Three charges, L = 1 with even parity: a moment bootstrap for the energy, and which identities to add

Particles 1, 2 and 3 move with masses 1, 2 and 0.5 and charges −1, −1 and 4, and their centre of mass is at rest. The distances of 1 and 2 from 3 are a and b, and from each other u. Throughout, ∇² stands for Σ∇ᵢ²/mᵢ and ∇f·∇g for Σ∇ᵢf·∇ᵢg/mᵢ, summed over the moving particles. E is the lowest level with orbital angular momentum 1 and even parity. In units with ħ = 1, in which the Coulomb energy of unit charges at unit distance is 1,
  H = −∇²/2 + V, with V = −4/a − 4/b + 1/u.
A large variational calculation gives E ≈ −1.37675 (computed), and the continuum for this symmetry starts at −0.8 (the symmetry rules out s orbitals). The task is to prove a lower bound without a basis set.

The configurations are |a − b| ≤ u ≤ a + b. The cosines of the triangle's angles at 1, 2 and 3 are c₁ = (a² + u² − b²)/(2au), c₂ = (b² + u² − a²)/(2bu) and c = (a² + b² − u²)/(2ab). The Cartesian coordinates x₁, y₁, x₂, y₂ are measured from 3. The lowest state with angular momentum 0 about the z axis is unique and has no nodes beyond those that its symmetry forces, so it is χ times a function of a, b and u, where χ = x₁y₂ − y₁x₂. As ∇²χ = 0, ∇²(χf) = χΔf, where Δf = ∇²f + 2∇χ·∇f/χ. Then
  |∇a|² = 3, |∇b|² = 5/2, |∇u|² = 3/2, ∇a·∇b = 2c, ∇a·∇u = c₁, ∇b·∇u = c₂/2, Δa = 12/a, Δb = 10/b, Δu = 6/u.

Let ψ be the lowest state, ⟨X⟩ the mean of X with weight |ψ|², and g = ∇ ln(ψ/χ). For any function f, ⟨f(H − E)⟩ = 0, which after integrating by parts reads
  ⟨f|g|²/2 + f(V − E) − Δf/4⟩ = 0.
For any vector field Y, integrating by parts gives
  ⟨Y·g + div Y/2⟩ = 0,
where div includes the weight |χ|², so that div(h∇v) = ∇h·∇v + hΔv. Here Y and ∇f must stay bounded near the charges, have no jumps, and grow at most like a power, so that no boundary term is left. The bootstrap keeps a few of these identities, forgets that they come from a wave function, and allows any probability distribution of the configuration and of g that satisfies them. The bound is the lowest energy of any allowed distribution. An identity that this distribution already satisfies can't improve it alone. One that it violates may not either, if other distributions tie with it. To prove a bound, add the identities with multipliers, so that f and Y become sums, and κ multiplies the virial theorem, ⟨|g|²/2 − V′/2⟩ = 0, where V′ is the derivative of V with respect to a dilation, which multiplies each term by its degree in length. Completing the square in g gives
  ⟨f(V − E) − κV′/2 − Δf/4 + div Y/2 − |Y|²/(2(f + κ))⟩ ≤ 0, provided that f ≥ 0 and f + κ ≥ 0.
So if the function in these brackets is nowhere negative with E₀ in place of E, then (E − E₀)⟨f⟩ ≥ 0, and E ≥ E₀. “Proved” means that this was verified rigorously for all configurations by Bernstein subdivision. Proved bounds are rounded down, and the gaps and their percentages come from the bounds and E as printed. Limits are for ε → 0⁺, and a vanishing probability can still add to a mean that is large there. The distributions are rounded, so they meet even the kept identities only to within about 3% of their terms.

Each round scans a list of 30 simple identities for single additions, taking each f with its matching Y. It also looks for groups, by adding all the identities up to some degree and, if they gain, dropping the least useful in turn. It sets aside additions that gain too little, are numerically doubtful, or would bring more than 8 new identities or 20 in all. Of the rest it keeps the one with the largest estimate of ln(old gap/new gap)/(n + 1), even if another has a better bound. Here n is the number of identities added, and the gap is to the computed E. Any other additions shown are picked afterwards, and only if their bounds are worse and don't nearly tie. The tests on the distributions also come afterwards, and play no part in the choice.

Start with (1), (2) and (3):
  (1) f = 1: ⟨|g|²⟩/2 − 4⟨1/a⟩ − 4⟨1/b⟩ + ⟨1/u⟩ − E = 0.
  (2) Y = ∇a: ⟨∇a·g⟩ + 6⟨1/a⟩ = 0.
  (3) Y = ∇b: ⟨∇b·g⟩ + 5⟨1/b⟩ = 0.
With f = 1 and Y = 0.67∇a + 0.8∇b, E ≥ −2.55 is proved, which leaves a gap of 1.2 to the computed E.
The allowed distribution with the lowest energy is about this one (computed), which no wave function has:
  probability 1 at a = 1/ε + 5, b = 5, u = 1/ε (particle 1 far away, in line on the same side of 3), with g = −0.67∇a − 0.8∇b
  probability 0.6ε at a = ε, b = 5 + ε, u = 5 (particle 1 at 3, in line on the same side of 3), with g = −0.67∇a − 0.8∇b
  probability 0.47ε at a = 5 + ε, b = ε, u = 5 (particle 2 at 3, in line on the same side of 3), with g = −0.67∇a − 0.8∇b

Round 1. Some of the candidate identities, tested on this distribution with E = −2.55:
  (4) f = u: ⟨u|g|²⟩/2 − 3⟨1/u⟩/2 + 1 − 4⟨u/a⟩ − 4⟨u/b⟩ − E⟨u⟩ = 0.
    Here the left side tends to +∞.
  (5) Y = u∇a: ⟨u∇a·g⟩ + 6⟨u/a⟩ + ⟨c₁⟩/2 = 0.
    Here the left side tends to −∞.
  (6) Y = u∇b: ⟨u∇b·g⟩ + 5⟨u/b⟩ + ⟨c₂⟩/4 = 0.
    Here the left side tends to −∞.
  (7) f = b: ⟨b|g|²⟩/2 − 5⟨1/b⟩/2 − 4 − 4⟨b/a⟩ + ⟨b/u⟩ − E⟨b⟩ = 0.
    Here the left side is 12.7 − 1.7 − 4.0 − 12.0 + 0 + 12.8 ≈ 7.8.
  (8) Y = b∇a: ⟨b∇a·g⟩ + 6⟨b/a⟩ + ⟨c⟩ = 0.
    Here the left side is −18.1 + 18.0 + 1.0 ≈ 0.9.
  (9) Y = b∇b: ⟨b∇b·g⟩ + 25/4 = 0.
    Here the left side is −16.7 + 6.3 ≈ −10.4.
  (10) Y = ∇u: ⟨∇u·g⟩ + 3⟨1/u⟩ = 0.
    Here the left side is −0.270 + 0 ≈ −0.270.
  (11) f = a: ⟨a|g|²⟩/2 − 3⟨1/a⟩ − 4 − 4⟨a/b⟩ + ⟨a/u⟩ − E⟨a⟩ = 0.
    Here the left side tends to +∞.
  (12) Y = a∇b: ⟨a∇b·g⟩ + 5⟨a/b⟩ + ⟨c⟩ = 0.
    Here the left side tends to −∞.
  (13) The virial theorem, from ⟨[H, G]⟩ = 0 for the generator G of dilations: ⟨|g|²⟩/2 − 2⟨1/a⟩ − 2⟨1/b⟩ + ⟨1/u⟩/2 = 0.
    Here the left side is 2.55 − 1.20 − 1.34 + 0 ≈ 0.01.
Adding identities to those kept so far would give (computed):
  (4), (5) and (6): no gain (meaning under about 1% of what is left to gain)
  (7), (8) and (9): no gain
  (7), (8), (10), (11) and (12): E ≥ −1.54
  (13): no gain
  (10): no gain
Keep (7), (8), (10), (11) and (12). Leaving one of them out would give, for example (computed):
  (7), (8), (11) and (12) alone: E ≥ −1.75
With f = 1 + 0.24a + 0.17b and Y = (0.79 + 0.15b)∇a + (0.89 + 0.24a)∇b + 0.7∇u, E ≥ −1.543 is proved, which leaves a gap of 0.17.
The allowed distribution with the lowest energy is about this one (computed), which no wave function has:
  probability 0.7 at a = 2.35, b = 2.9, u = 3.07 (71° apart as seen from 3), with g = −0.596∇a − 0.707∇b − 0.34∇u
  probability 0.3 at a = 4.33, b = 1.65, u = 3.32 (43° apart as seen from 3), with g = −0.447∇a − 0.832∇b − 0.302∇u
  probability 0.057ε² at a = ε², b = ε + ε², u = ε (both at 3, in line on the same side of 3), with g = −0.79∇a − 0.89∇b − 0.7∇u
  probability 0.057ε² at a = ε + ε², b = ε², u = ε (both at 3, in line on the same side of 3), with g = −0.79∇a − 0.89∇b − 0.7∇u

Round 2. Some of the candidate identities, tested on this distribution with E = −1.543:
  (6) as above.
    Here the left side is −7.55 + 6.72 + 0.09 ≈ −0.74.
  (9) as above.
    Here the left side is −5.95 + 6.25 ≈ 0.30.
  (14) Y = b∇u: ⟨b∇u·g⟩ + 3⟨b/u⟩ + ⟨c₂⟩/4 = 0.
    Here the left side is −2.42 + 2.43 + 0.09 ≈ 0.10.
Adding identities to those kept so far would give (computed):
  (6) and (9): E ≥ −1.507
  (9): E ≥ −1.534
  (6): E ≥ −1.524
  (14): no gain
Keep (6) and (9). With f = 1 + 0.21a + 0.16b and Y = (0.772 + 0.127b)∇a + (0.88 + 0.26a + 0.03b − 0.07u)∇b + 0.7∇u, E ≥ −1.51 is proved, which leaves a gap of 0.13.
One more round was tried, but did not end in a better proved bound.

With 10 identities, the gap is 11% of the first one, and 23% of the binding energy.